Bounds on the lowest ²Σu⁺ and ⁴Σu⁺ levels of BeH₄⁵⁺ (line, R = 1.5 bohr)

Three electrons move in the continuum around fixed nuclei: H(1), H(2), Be, H(3) and H(4) lie on a line in that order, with spacing R, where R = 1.5. In atomic units Ĥ = h₁ + h₂ + h₃ + 1/r₁₂ + 1/r₁₃ + 1/r₂₃, with h = −∇²/2 − 1/r_H(1) − 1/r_H(2) − 4/r_Be − 1/r_H(3) − 1/r_H(4). Energies omit the nuclear repulsion, 2·1/1.5 + 2·4/1.5 + 1/3 + 2·4/3 + 2·1/4.5 + 1/6 ≈ 10.278. The point group is D∞h, of whose rotations about the z axis only multiples of 45° are used to sort the states. In each of the sectors ²Σu⁺ (transforming like z) and ⁴Σu⁺, the levels are E₀ ≤ E₁ ≤ …, with each multiplet counted once. Enclose E₀.

Bounds are rounded outwards (lower ones and ρ down, upper ones up). Percentage gaps come from the printed numbers.

The simplest bound unites the centres. With the hydrogen-like g_A = −∇²/2 − 8/r_A, h = (1/8)g_H(1) + (1/8)g_H(2) + (1/2)g_Be + (1/8)g_H(3) + (1/8)g_H(4), so dropping the repulsion and filling each g's shells gives at least −72 for doublets (1s² 2s) and −48 for quartets (1s 2s 2p). The states of h below −1.39 are counted by the eigenvalues above 1 of its Birman–Schwinger kernel. Expanding that in 1925 Sturmians, with a bound on the rest, shows that eigenvalue number 32 is at most 0.985, so there are only 31: 7×σg + 4×σu + 4×πu + 2×πg + 2×δg + δu + φu. Gaussian orbitals |i⟩ approximate those, and 3×σu + 2×πu + 4×σg + πg + δg more allow for correlation. Bounds on their residuals prove h ≥ Σ eᵢ|i⟩⟨i| − 1.39(1 − P), where P projects on all 46. These are the main ones used below, with their radius about the centre of charge, their mean inverse distance from each kind of centre (which shows where they sit) and their e:

orbital | √⟨r²⟩ | ⟨1/r_H(1)⟩ | ⟨1/r_H(2)⟩ | ⟨1/r_Be⟩ | e
1σg | 0.433 | 0.33 | 0.67 | 4.00 | −10.006
1σu | 1.37 | 0.38 | 0.89 | 0.96 | −4.376
2σg | 1.57 | 0.39 | 0.84 | 0.98 | −4.113
1πu | 1.24 | 0.32 | 0.59 | 1.08 | −3.799
3σg | 2.1 | 0.49 | 0.63 | 0.71 | −3.025
2σu | 2.5 | 0.63 | 0.59 | 0.60 | −2.908
1πg | 2.1 | 0.36 | 0.56 | 0.58 | −2.571
4σg | 2.7 | 0.50 | 0.55 | 0.49 | −2.453
1δg | 2.1 | 0.30 | 0.44 | 0.57 | −2.282
3σu | 2.8 | 0.40 | 0.43 | 0.46 | −1.992
4σu | 3.2 | 0.46 | 0.59 | 0.53 | −1.889

Without repulsion a configuration has its bare energy, the sum of its e. Bazley's projection restores part of the repulsion: by Cauchy–Schwarz, 1/r₁₂ is at least the operator that is (Q r₁₂ Q)⁻¹ on a set Q of orbital pairs and 0 elsewhere. One use of it is to split Ĥ into pairs, as half the sum of hᵢ + hⱼ + 2/rᵢⱼ. Each term is then above −12.862 (³Σu⁺) as a triplet and −15.897 (¹Σg⁺) as a singlet. That gives (3/4)(−12.862 − 15.897) ≥ −21.570 for doublets, which have on average 3/2 pairs of each kind, and (3/2)(−12.862) ≥ −19.293 for quartets, whose three pairs are all triplets. With the three projected repulsions kept together, a state with an electron outside P is only known to lie above the other two electrons' bound plus that electron's −1.39. That is a ceiling on the bounds, at −17.865 − 1.39 = −19.255 for doublets and −13.572 − 1.39 = −14.962 for quartets. With all pairs in Q, the sectors with the lowest bounds are:

sector | lowest configuration | bare | configurations | E₀ ≥
²Σu⁺ | (1σg)² 1σu | −10.006 − 10.006 − 4.376 = −24.388 | 1997 | −20.709
²Σg⁺ | (1σg)² 2σg | −10.006 − 10.006 − 4.113 = −24.125 | 2105 | −20.598
²Πu | (1σg)² 1πu | −10.006 − 10.006 − 3.799 = −23.811 | 2851 | −19.983
²Πg | (1σg)² 1πg | −10.006 − 10.006 − 2.571 = −22.583 | 2662 | −19.434
²Δg | (1σg)² 1δg | −10.006 − 10.006 − 2.282 = −22.294 | 2075 | ceiling
⁴Σu⁺ | 1σg 1σu 2σg | −10.006 − 4.376 − 4.113 = −18.495 | 885 | −16.579
⁴Πg | 1σg 1σu 1πu | −10.006 − 4.376 − 3.799 = −18.181 | 1289 | −15.932
⁴Πu | 1σg 2σg 1πu | −10.006 − 4.113 − 3.799 = −17.918 | 1333 | −15.827
⁴Σg⁺ | 1σg 1σu 2σu | −10.006 − 4.376 − 2.908 = −17.290 | 867 | −15.621
⁴Σg⁻ | 1σg (1πu)² | −10.006 − 3.799 − 3.799 = −17.604 | 625 | −15.248

The next bare energies in ²Σu⁺ are (1σg)² 2σu at −22.920, (1σg)² 3σu at −22.004 and (1σg)² 4σu at −21.901. The next bare energies in ⁴Σu⁺ are 1σg 1σu 3σg at −17.407, 1σg 2σg 2σu at −17.027 and 1σg 1σu 4σg at −16.835. With Q limited to pairs of the lowest orbitals (87 s in all), the ceiling and the first two levels' bounds are:

orbitals | ²Σu⁺ ceiling | E₀ ≥ | E₁ ≥ | ⁴Σu⁺ ceiling | E₀ ≥ | E₁ ≥
2 | −19.572 | −21.091 | −21.075 | −15.510 | −17.763 | −17.029
3 | −19.527 | −21.046 | −21.025 | −15.196 | −16.688 | −16.670
5 | −19.523 | −21.042 | −21.021 | −15.034 | −16.688 | −16.670
7 | −19.502 | −20.998 | −20.105 | −15.007 | −16.666 | −16.071
12 | −19.500 | −20.992 | −20.103 | −15.005 | −16.653 | −15.698
17 | −19.479 | −20.961 | −20.013 | −14.990 | −16.634 | −15.672
31 | −19.473 | −20.953 | −20.005 | −14.989 | −16.629 | −15.666
38 | −19.426 | −20.890 | −19.944 | −14.975 | −16.610 | −15.642
46 | −19.255 | −20.709 | −19.766 | −14.962 | −16.579 | −15.618

For a normalized ψ of K symmetrized correlated Gaussians, λ = ⟨Ĥ⟩ is an upper bound and r = (Ĥ − λ)ψ is the residual. If λ < ρ ≤ E₁, then (Ĥ − E₀)(Ĥ − ρ) ≥ 0, which gives Temple's E₀ ≥ λ − ‖r‖²/(ρ − λ). Even with half its kinetic energy, h is certified to stay above −21. So with T the electrons' kinetic energy and any s > 0, Ĥ + c ≥ (T + s)/2 for c = 63 + s/2. Dividing the product by Ĥ + c discounts the residual's short wavelengths, and gives the weighted bound E₀ ≥ λ − μ(ρ + c)/(ρ − λ) for a certified μ ≥ 2⟨r|(T + s)⁻¹|r⟩. Both norms are rounded up far enough to cover the rounding of λ.

²Σu⁺ has ρ = −19.766, s = 20 and c = 73:

K | λ | ‖r‖² | μ | Temple's bound | weighted bound | seconds
2 | −20.040 | 120 | 0.678 | −458.0 | −151.766 | 0.2
4 | −20.280 | 82.8 | 0.264 | −181.4 | −47.622 | 0.4
8 | −20.416 | 61.1 | 0.114 | −114.5 | −29.753 | 1.0
16 | −20.466 | 38.3 | 0.0412 | −75.2 | −23.600 | 2.9
32 | −20.485 | 20.4 | 0.0116 | −48.9 | −21.344 | 11
64 | −20.490 | 11.3 | 0.00282 | −36.1 | −20.698 | 36
128 | −20.4915 | 5.34 | 0.000528 | −27.86 | −20.5303 | 140

In the last row ρ − λ = 0.7255, so the weighted bound subtracts 0.000528·53.234/0.7255 ≤ 0.0388.

⁴Σu⁺ has ρ = −15.618, s = 20 and c = 73:

K | λ | ‖r‖² | μ | Temple's bound | weighted bound | seconds
2 | −16.157 | 78.8 | 0.510 | −162.4 | −70.452 | 0.2
4 | −16.384 | 55.3 | 0.159 | −88.6 | −28.295 | 0.5
8 | −16.483 | 27.2 | 0.0713 | −48.0 | −21.213 | 1.3
16 | −16.533 | 22.5 | 0.0313 | −41.2 | −18.496 | 3.6
32 | −16.550 | 13.8 | 0.0109 | −31.4 | −17.222 | 11
64 | −16.556 | 7.82 | 0.00293 | −24.90 | −16.736 | 34
128 | −16.5577 | 3.43 | 0.000680 | −20.21 | −16.5993 | 130

In the last row ρ − λ = 0.9397, so the weighted bound subtracts 0.000680·57.382/0.9397 ≤ 0.0416.

Here are the lower bounds together. In brackets is each one's gap to the best upper bound, relative to the ionization energy (the ion's ground energy, from a separate trial function, less this level's upper bound: −17.659 + 20.491 = 2.832 for ²Σu⁺) and the mean electron repulsion (1.756 for ⁴Σu⁺).

method | ²Σu⁺ | ⁴Σu⁺
united centres | −72 (1819%) | −48 (1791%)
bare | −24.388 (138%) | −18.495 (110%)
pairs | −21.570 (38%) | −19.293 (156%)
Bazley, 46 orbitals | −20.709 (7.7%) | −16.579 (1.2%)
Temple | −27.86 (260%) | −20.21 (208%)
weighted | −20.5303 (1.4%) | −16.5993 (2.4%)
E₀ ∈ | [−20.5303, −20.4915] | [−16.579, −16.5577]

⁴Σu⁺ − ²Σu⁺ is in [3.9125, 3.9726], and the first row whose bound on ⁴Σu⁺ proves that order is "bare". Adding at least 10.277 for the centres puts ²Σu⁺ above −10.254, at least 3.843 above separated ground-state Be²⁺ + H + H⁺ + H⁺ + H⁺ (at most −(4 − 5/16)² − 1/2 ≤ −14.097, by a screened 1s² trial function). Adding at least 10.277 for the centres puts ⁴Σu⁺ above −6.302, at least 2.698 above separated ground-state Be³⁺ + H + H + H⁺ + H⁺ (−8 − 1/2 − 1/2 = −9). With only ²Σg⁺ ≥ −20.598 from Bazley's projection, this does not prove ²Σu⁺ to be the lowest doublet. The lowest quartet is ⁴Σu⁺, as the same methods give ⁴Πg ≥ −15.932, ⁴Πu ≥ −15.827, ⁴Σg⁺ ≥ −15.621 and at least −15.248 in every other sector. The last trial functions have these means, which are not bounds (Σ runs over the electrons or their pairs, and equivalent centres are averaged):

state | kinetic energy | r₁₂ | Σ1/rᵢⱼ | Σ1/r_H(1) | Σ1/r_H(2) | Σ1/r_Be
²Σu⁺ | 14.757 | 1.41 | 3.493 | 1.117 | 2.205 | 8.024
⁴Σu⁺ | 11.001 | 2.12 | 1.756 | 1.189 | 2.397 | 5.536